Three electrons in a box with a barrier, in one dimension

Three electrons (ħ = m = 1) move in the continuum between hard walls at x = ±6, in the potential v(x) = χ[0.25, 0.75], where χ is 1 on its interval and 0 elsewhere. They have the softened Coulomb repulsion w(r) = 1/√(r² + 0.25). E is the lowest doublet, and E′ the lowest quartet.

Bounds, including those on w, one-electron levels and Onsager's cost, are rounded outwards (lower ones down, upper ones up). Gaps come from the printed numbers.

The lowest one-electron levels are:
orbital | free wavenumber | energy to first order in v | certified at least
1 | (1/12)π | 0.034 + 0.082 | 0.083
2 | (1/6)π | 0.137 + 0.006 | 0.143
3 | (1/4)π | 0.308 + 0.070 | 0.371
4 | (1/3)π | 0.548 + 0.022 | 0.571
5 | (5/12)π | 0.857 + 0.052 | 0.907
Dropping w gives E ≥ 2 × 0.083 + 0.143 = 0.309, and w ≥ w(12) ≥ 0.083 for each of three pairs raises that to 0.558.

Onsager: w is positive definite, so the three electrons with countercharges 0.5, 0.6 and 0.6 at −4, −0.75 and 3.75 have energy ≥ 0, self-terms included. In place of their repulsion, v gains 0.5w(|x + 4|) + 0.6w(|x + 0.75|) + 0.6w(|x − 3.75|), at a cost of ½(3 + 0.5² + 0.6² + 0.6²)w(0) + 0.3w(3.25) + 0.36w(4.5) + 0.3w(7.75) ≤ 4.180. The new levels give E ≥ 2 × 0.927 + 1.034 − 4.180 = −1.292, worse than dropping w.

A preliminary trial state gives E ≤ 1.35. Bazley's inequality w ≥ P[P(w + c)⁻¹P]⁻¹P − c holds for any projection P and shift c > 0. If P keeps the orbital products with energy under the cutoff 1.35 + 3c, all others stay at or above 1.35, and a finite matrix gives the bound. Projected singly, the pairs in the orbitals (1,1,2), even or odd under exchange, would trade means for harmonic means:
pair | number | ⟨w⟩ | 1/⟨1/(w + 0.2)⟩ − 0.2
(1,1) even | 1 | 0.653 | 0.426
(1,2) odd | 1.5 | 0.477 − 0.259 ≈ 0.218 | 0.200
(1,2) even | 0.5 | 0.477 + 0.259 ≈ 0.736 | 0.481
First order is about 0.309 + 0.653 + 1.5 × 0.218 + 0.5 × 0.736 ≈ 1.657. The cutoff 1.95 keeps 49 doublets and gives 1.341. The best trial state's main configurations in the first eight orbitals have these uncertified weights.
orbitals | energy | in that matrix's lowest state | in the best trial state
(1,1,2) | 2 × 0.083 + 0.143 = 0.309 | 0.6444 | 0.6220
(2,3,3) | 0.143 + 2 × 0.371 = 0.885 | 0.1035 | 0.1125
(1,2,3) | 0.083 + 0.143 + 0.371 = 0.597 | 0.0631 | 0.0624
(1,1,4) | 2 × 0.083 + 0.571 = 0.737 | 0.0598 | 0.0597
(1,2,5) | 0.083 + 0.143 + 0.907 = 1.133 | 0.0317 | 0.0353
(1,3,4) | 0.083 + 0.371 + 0.571 = 1.025 | 0.0201 | 0.0219
(1,2,2) | 0.083 + 2 × 0.143 = 0.369 | 0.0132 | 0.0131
all others | – | 0.0642 | 0.0731

Rayleigh–Ritz gives upper bounds, and gaps are relative to w's effect, 1.04.
c | cutoff | states | lower | upper | gap | time
0.2 | 1.95 | 49 | 1.3412 | 1.3495 | 0.80% | 40 ms
0.7 | 3.45 | 129 | 1.3448 | 1.3472 | 0.23% | 40 ms
1.5 | 5.85 | 313 | 1.34595 | 1.34660 | 0.063% | 80 ms
3 | 10.35 | 783 | 1.34629 | 1.34646 | 0.016% | 0.30 s
So 1.34629 ≤ E ≤ 1.34646. The trial state has ⟨Σw⟩ ≈ 0.828 and largest natural occupations 1.595, 0.992, 0.373, 0.029.

The same method encloses the other state.
state | bound without w | main orbitals and weight | lower | upper | minus E
lowest quartet | 0.597 | (1,2,3), 91% | 1.394057 | 1.394080 | [0.047597, 0.047790]

Other repulsions give:
w | E | E′ − E
0.1/√(r² + 0.25) | [0.44040, 0.44044] | [0.24235, 0.24242]
0.25/√(r² + 0.25) | [0.62215, 0.62247] | [0.18541, 0.18576]
0.5/√(r² + 0.25) | [0.89243, 0.89299] | [0.11683, 0.11743]
1.5/√(r² + 0.25) | [1.73693, 1.73712] | [0.02120, 0.02149]